An off-centre donor in a parabolic dot

The confinement has ω_x = 0.25, ω_y = 0.25 and ω_z = 0.25. In effective atomic units and without spin, H = ½p² + 0.03125x² + 0.03125y² + 0.03125(z − 0.5)² − 1/r. Enclose E, the lowest level with L_z = m = 1, in the 3D continuum.

Bounds, including intermediate ones, are rounded outwards (lower ones down, upper ones up). Gaps and percentages come from the printed numbers.

Expanded, H = H₀ − 1/r with H₀ = ½p² + 0.03125ρ² + 0.03125z² − 0.03125z + 0.0078125, where ρ² = x² + y². Its transverse frequency is 0.25. Its spectrum in the sector starts at E₀ = 2·0.25 + 0.5·0.25 = 0.625.

Dropping the harmonic terms leaves the Coulomb level n = 2, so E ≥ −1/8. The tangent 0.03125ρ² ≥ 0.1899 − 0.28875/ρ² turns |m| = 1 into 0.65 and n into 1.65, so dropping the well in z, E ≥ 0.0062. Giving 0.26p² to the attraction puts its level n = 2 at −0.125/0.52. Then H₀ − 0.26p² starts at 0.625·√0.48 ≥ 0.4330. Together, E ≥ 0.1926. From above, the trial function r e^(−λr) with nℓ = 2p has ⟨H⟩ = 0.5λ² − 0.5λ + 0.0078125 + (15/64)/λ², and λ = 0.99 gives E ≤ 0.2420.

To prove E ≥ ε, show that H − ε has no negative eigenvalue. For a share t of the kinetic energy, write H − ε = [t(p² + λ²)/2 − 1/r] + W. The bracket is diagonal in the Sturmians, which are Coulomb functions with the common exponent λ and ⟨1/r⟩ = 1. Its entries are tλn − 1, with n = radial nodes + ℓ + 1, so only the first few are negative. If W ≥ 0, then W ≥ WP(PWP)⁻¹PW for any projector P (Aronszajn), and with P on a few Sturmians that leaves a finite matrix. For one function φ, with w = ⟨s, Wφ⟩ on each Sturmian s, the determinant changes sign, so that one negative eigenvalue is lifted, if ⟨φ, Wφ⟩ + Σw²/(tλn − 1) < 0. Sturmians left out of a table have w = 0.

Take t = 0.4326, λ = 1.1 and ε = 0.2089. Then H₀ − 0.2163p² starts at 0.625·√0.5674 ≥ 0.47078. That is at least ε + tλ²/2 = 0.470623, so W ≥ 0. For the single Sturmian φ with nℓ = 2p,
  Wφ = [1.24828/r − 0.8060875 + 0.03125ρ² + 0.03125z² − 0.03125z]φ.
The table has each operator's element between s and φ at λ = 1. By scaling, w is their sum with the weights −0.8060875/1.1 ≈ −0.732807, 0.03125/1.1³ ≈ 0.0234786, 0.03125/1.1³ ≈ 0.0234786 and −0.03125/1.1² ≈ −0.0258264, plus 1.24828 for s = φ.
s (nℓ) | overlap | ρ² | z² | z | w | tλn − 1 | w²/(tλn − 1)
2p | 2 | 12 | 3 | 0 | 0.13485 | −0.04828 | −0.37665
3p | −1 | −18 | −9/2 | 0 | 0.20454 | 0.42758 | 0.097845
3d | 0 | 0 | 0 | 3 | −0.077479 | 0.42758 | 0.014039
4p | 0 | 18√10/5 | 9√10/10 | 0 | 0.33411 | 0.90344 | 0.12356
4d | 0 | 0 | 0 | −√6/2 | 0.031631 | 0.90344 | 0.00111
4f | 0 | −8√15/5 | 8√15/5 | 0 | 0 | 0.90344 | 0
5p | 0 | −6√5/5 | −3√5/10 | 0 | −0.078750 | 1.3793 | 0.0044962
5f | 0 | 2√30/5 | −2√30/5 | 0 | 0 | 1.3793 | 0
The last column and ⟨φ, Wφ⟩ = 0.13485 add up to −7.5e-4 < 0. That lifts the bracket's only negative entry, so E ≥ 0.2089.

Now P takes all Sturmians with n ≤ N. The upper bound is Rayleigh–Ritz's in the same shells, with its own λ, and both are checked in interval arithmetic.
N | functions | λ | t | lower | upper | gap/binding | seconds, given λ
2 | 1 | 1.1 | 0.4327 | 0.2089 | 0.243 | 0.082 | 0.03
3 | 3 | 1.5 | 0.2837 | 0.20974 | 0.2179 | 0.020 | 0.03
4 | 6 | 1.8 | 0.2126 | 0.21011 | 0.2126 | 0.0060 | 0.03
6 | 15 | 1.8 | 0.2124 | 0.210525 | 0.21070 | 4.2e-4 | 0.05
8 | 28 | 1.8 | 0.2124 | 0.2105450 | 0.2105554 | 2.5e-5 | 0.07
11 | 55 | 2.5 | 0.1202 | 0.21054915 | 0.210549967 | 2.0e-6 | 0.08
15 | 105 | 2.5 | 0.12 | 0.21054991351 | 0.21054991408 | 1.4e-9 | 0.06
The binding energy obeys 0.41445008592 ≤ E₀ − E ≤ 0.41445008649, and relative gaps use its lower end. The earlier lower bounds fall short of the best upper one by 81% (free atom), 49% (tangent), 4.3% (shared kinetic energy) and 0.40% (one-function projection). For a host like ZnSe (mass 0.16, permittivity 9) the energy unit is 53.8 meV, so this level lies about 22.3 meV below E₀.

Perturbation theory from −1/8 adds 0.9453125 at first order, and −10.3125 (ℓ = 1) and −39/512 (ℓ = 2) at second order. Its total, −9.57, is below the best lower bound by 2360% of the binding energy.

Keeping only the lowest angular momenta, at N = 8 and the same λ, with t searched afresh:
max ℓ | its weight in ψ at N = 15 (uncertified) | lower | upper
1 | 0.9888 | 0.20968 | 0.2145
2 | 0.0111 | 0.2105433 | 0.210598
3 | 6.6e-5 | 0.2105450 | 0.2105557
4 | 2.7e-7 | 0.2105450 | 0.2105554
5 | 8.6e-10 | 0.2105450 | 0.2105554

The best Ritz function's moments (uncertified), with the first trial's in brackets, are ⟨1/r⟩ ≈ 0.465 (0.495), ⟨ρ²⟩ ≈ 5.66 (6.12), ⟨z²⟩ ≈ 1.49 (1.53) and ⟨z⟩ ≈ 0.252 (0).

Varying a factor on the confining frequencies:
factor | E₀ | binding at least | at most
0.3 | 0.1875 | 0.25418 | 0.25419
0.7 | 0.4375 | 0.35617 | 0.35618
1 | 0.625 | 0.41445 | 0.41446
1.4 | 0.875 | 0.47948 | 0.47954

The sector's lowest level of H + gz is concave in g, and its slope is the mean ⟨z⟩. So the chords between lower bounds at ±g and E ≤ 0.21054991408 enclose that mean.
g | lower at g | lower at −g | mean ≥ | ≤
0.009 | 0.21248973927 | 0.20794557503 | 0.215 | 0.290
0.0009 | 0.21077365137 | 0.21031953274 | 0.2485 | 0.2560
0.00009 | 0.21057258607 | 0.21052717451 | 0.25191 | 0.25267